Casimir bounds for Cu₄Mn₃ as a wheel of 6 with spokes to alternate sites

Sites 1, 3, 5, 7 are Cu²⁺ (s = 1/2); sites 2, 4, 6 are Mn²⁺ (s = 5/2). H = Σ J Sᵢ·Sⱼ over 9 bonds (model values, cm⁻¹):
J = 20 on 1–2, 1–6, 1–7, 2–3, 3–4, 3–7, 4–5, 5–6, 5–7
Bound E₀, the lowest of its 3456 energies, by splitting H into solvable pieces.

Bounds are rounded outwards (lower ones down, upper ones up). Gaps, the slack and its shares come from the printed numbers.

If H is a sum of pieces, E₀ is at least the sum of their lowest eigenvalues. S(A) sums the spins on the sites A, so S(A)² = Σ s(s+1) + 2Σ Sᵢ·Sⱼ. Two such spins of sizes a and b, coupled to c (written a ⊗ b → c), have S(A)·S(B) = [c(c+1) − a(a+1) − b(b+1)]/2. Images are under the 6 symmetries generated by (2 6)(3 5) and (1 3)(4 6).

Minimizing each bond, E₀ ≥ −6×20×(1/2)×(5/2 + 1) − 3×20×(1/2)×(1/2 + 1) = −255. That would need S₁·S(2,6,7) = −2×1.75 − 0.75 = −4.25, below its minimum −3.25.

A star is a site with some of its neighbours. A linear program shares the couplings among stars:
  20 S₁·S(2,6,7) ≥ −20×(1/2)×(11/2 + 1) = −65; likewise S₃·S(2,4,7) and S₅·S(4,6,7)
So E₀ ≥ −3×65 = −195. Bicliques such as S(1,3)·S(2,7) gain nothing.

Any state's mean energy bounds E₀ from above. A collinear state with 2, 4, 6, 7 down satisfies every bond and gives −6×25 − 3×5 = −165. In a coupled state Sᵢ acts as gᵢS(A) (projection theorem), with g = 1 at first. Joining A to B adds the energy K times the product S(A)·S(B), where K = Σ J gᵢgⱼ over the bonds between them:
  Align S(1,5) to 1: g = 1/2.
  Align S(2,4,7) to 11/2: g = 1/11 for s = 1/2 and 5/11 for s = 5/2.
  S(2,4,7) with S₃, 11/2 ⊗ 1/2 → 5: product (30 − 35.75 − 0.75)/2 = −3.25, K = 2×20×(5/11) + 20×(1/11) = 20, energy −65; g scales by (35.75 − 3.25)/30 = 13/12 and −1/12.
  S(2,3,4,7) with S₆, 5 ⊗ 5/2 → 15/2: product (63.75 − 30 − 8.75)/2 = 12.5, K = 0, energy 0; g scales by (30 + 12.5)/63.75 = 2/3 and 1/3.
  S(1,5) with S(2,3,4,6,7), 1 ⊗ 15/2 → 13/2: product (48.75 − 2 − 63.75)/2 = −8.5, K = 2×20×(65/198)×(1/2) + 2×20×(1/3)×(1/2) + 2×20×(13/198)×(1/2) = 160/11, energy −1360/11.
So E₀ ≤ −65 − 1360/11 = −2075/11, with S = 13/2.

method | certified E₀ | relative gap to −193.93
9 bonds | ≥ −255.00 | 31%
+ 19 stars | ≥ −195.00 | 0.55%
+ 3 bicliques | ≥ −195.00 | 0.55%
+ mixtures of S(A)², S(B)², S(A)·S(B) (<0.1 s) | ≥ −195.00 | 0.55%
SDP, ⟨O†O⟩ ≥ 0 for O linear in the spins (6 moments, <0.1 s) | ≥ −352.41 | 82%
SDP, O quadratic (38 moments, <0.1 s) | ≥ −194.05 | 0.062%
collinear | ≤ −165.00 | 15%
coupled | ≤ −188.63 | 2.7%
diagonalization (blocks ≤ 78, <0.1 s) | −193.94 to −193.93 | 0

Uncertified ⟨Sᵢ·Sⱼ⟩, averaged over images, in the ground state (coupled state in brackets): −1.47 (−1.43) on 1–2, −0.29 (−0.28) on 1–7. The last split's slack, −193.93 + 195 = 1.07, divides among its pieces by how far their means in that state (from unrounded correlations) exceed their minima:
piece | mean | minimum | share with images
20 S₁·S(2,6,7) | −64.645 | −65 | 100%

Diagonalization finds S = 13/2 for the ground state. It puts other total spins, led by 11/2, above −177.88, so at least 16.05 cm⁻¹ higher.